Bounds on the strength of the ¹Ag → ¹B₁u line of hexafluorobenzene

Hexafluorobenzene, C₆F₆, has the SMILES Fc1c(F)c(F)c(F)c(F)c1F, whose order numbers its heavy atoms. It is held planar, with these (y, z) in Å and their images under y → −y and z → −z: F1 (0, 2.73), C2 (0, 1.39), C3 (−1.21, 0.70), F4 (−2.36, 1.37). Ĥ is the Coulomb Hamiltonian of 16 of its 18 valence π electrons (74 electrons in all are frozen) in 11 orbitals: π₂² π₃² π₄² π₅² π₆² π₇² π₈² π₉² of Hartree–Fock (RHF) in 6-31G, and the 3 virtual π combinations closest to the STO-3G space. Its rounded integrals define a finite-basis problem, not the continuum one. Energies are in mEh, with totals counted from E(RHF) = −823.488 Eh. The Fock levels are π₂ −762, π₃ −759 (25% each on F1 and F8), π₄ −736, π₅ −733 (32% each on F1 and F8), π₆ −727 (18% each on F1 and F8), π₇ −557, π₈ −414 (27% each on C2 and C7), π₉ −411, π₁₀ 117, π₁₁ 120 (31% each on C2 and C7) and π₁₂ 341. Percentages are uncertified weights of orbitals on atoms and, below, of vectors in excitations i → a of the RHF determinant (only the largest are listed). The active orbitals are then relaxed to minimize the mean energy of the two states below (CASSCF), and keep their names.

ψ₀ is the lowest of 2335 ¹Ag states and ψ₁ the lowest of 2260 ¹B₁u states (in D₂h), ω above it. Bound T = |⟨ψ₁|Σz|ψ₀⟩|, with the sum over electrons, in bohr, and this component's oscillator strength f = ⅔ωT² (ω in Eh), given sharp floors under the next level of each symmetry. The trial pairs φ₀, φ₁ start from the determinant with RHF's occupations and its best combination of single excitations (rank 0/1), and are improved by the Ritz method in their Krylov spaces. Bounds are rounded outwards. Widths are taken from the printed bounds; other table entries, intermediate steps and diagnostics use unrounded values.

As an exception, the bounds on f come from the printed ones on T and ω. The sines s₀ and s₁ and the margin e are rounded up, and the percentage after “at least” down.

ψ₁ is 51% π₉ → π₁₀ and 44% π₈ → π₁₁. The second levels, rounded down and proved by untimed Cholesky factorizations, are β = 250 for ¹Ag (36% π₇ → π₁₁) and 286 for ¹B₁u (48% π₈ → π₁₁). Filling the highest eigenvalues of z in these orbitals, 4.76, 2.61, 2.6, 1.76, 1.38, 0, −1.38 and −1.76, with 16 electrons gives ‖Σz‖ ≤ 20.0.

A trial state with mean energy E and spread σ is within an angle tan θ ≤ σ/(β − E) of its target; call the resulting sines s₀ and s₁. Let t = |⟨φ₁|Σz|φ₀⟩|, and let Δ_j = √(‖Σz φ_j‖² − t²) be the size of whatever else the operator makes of φ_j. Splitting each ψ along and across its φ, Cauchy–Schwarz puts T within e = s₁Δ₀ + s₀Δ₁ + s₀s₁‖Σz‖ of t cos θ₀ cos θ₁.

At Krylov 24, tan θ₀ ≤ 0.0006129/(250 + 69.9922) and tan θ₁ ≤ 0.1570/(286 − 245.6057), so s₀ = 1.92×10⁻⁶ and s₁ = 0.00389. There t = 0.1134, Δ₀ = 2.47 (42% π₈ → π₁₁ and 35% π₉ → π₁₀) and Δ₁ = 2.88 (29% π₉² → π₁₀² and 20% π₇ → π₁₁). So e = 0.00389×2.47 + 1.92×10⁻⁶×2.88 + 1.92×10⁻⁶×0.00389×20.0 ≈ 0.0096, and T lies between 1.0000×0.1134 − e and 0.1134 + e, in [0.103, 0.123]. Temple's corrections σ²/(β − E) are 0 and 0.000611, which put ω in [315.597, 315.598] about E₁ − E₀ = 315.5979.
trial pair | dimensions | ms | t | Δ₀ | Δ₁ | s₀ | s₁ | T | ω | f
rank 0/1 | 1/7 | 0.3 | 0.08436 | 3.03 | 2.90 | 0.667 | 1.00 | [0, 19] | [−7809, 483] | ≤ 120
Krylov 2 | 2/2 | 12 | 0.07600 | 2.68 | 2.80 | 0.346 | 0.919 | [0, 9.9] | [133, 351] | [0, 23]
Krylov 4 | 4/4 | 20 | 0.07312 | 2.49 | 2.83 | 0.130 | 0.668 | [0, 3.9] | [284, 322] | [0, 3.3]
Krylov 6 | 6/6 | 27 | 0.07442 | 2.46 | 2.87 | 0.0388 | 0.380 | [0, 1.5] | [308.9, 316.3] | [0, 0.48]
Krylov 8 | 8/8 | 34 | 0.07716 | 2.47 | 2.88 | 0.0106 | 0.177 | [0, 0.59] | [314.3, 315.7] | [0, 0.074]
Krylov 12 | 12/12 | 48 | 0.08140 | 2.47 | 2.89 | 0.000720 | 0.0337 | [0, 0.17] | [315.560, 315.607] | [0, 0.0061]
Krylov 16 | 16/16 | 61 | 0.09500 | 2.47 | 2.88 | 9.75×10⁻⁵ | 0.0372 | [0, 0.19] | [315.545, 315.602] | [0, 0.0076]
Krylov 24 | 24/24 | 89 | 0.1134 | 2.47 | 2.88 | 1.92×10⁻⁶ | 0.00389 | [0.103, 0.123] | [315.597, 315.598] | [0.00223, 0.00319]

At Krylov 24, 99.94% of e comes from the upper state's angle alone; the upper state is 40 below its β, and the lower one 320. T's interval, of first order in the errors, is 18% of its middle wide, while ω's, of second order, is 0.00032%. This space has no diffuse or outer correlating orbitals, so the real line can lie far from the model's. The starting pair gives f = 0.00134, at least 39% too low.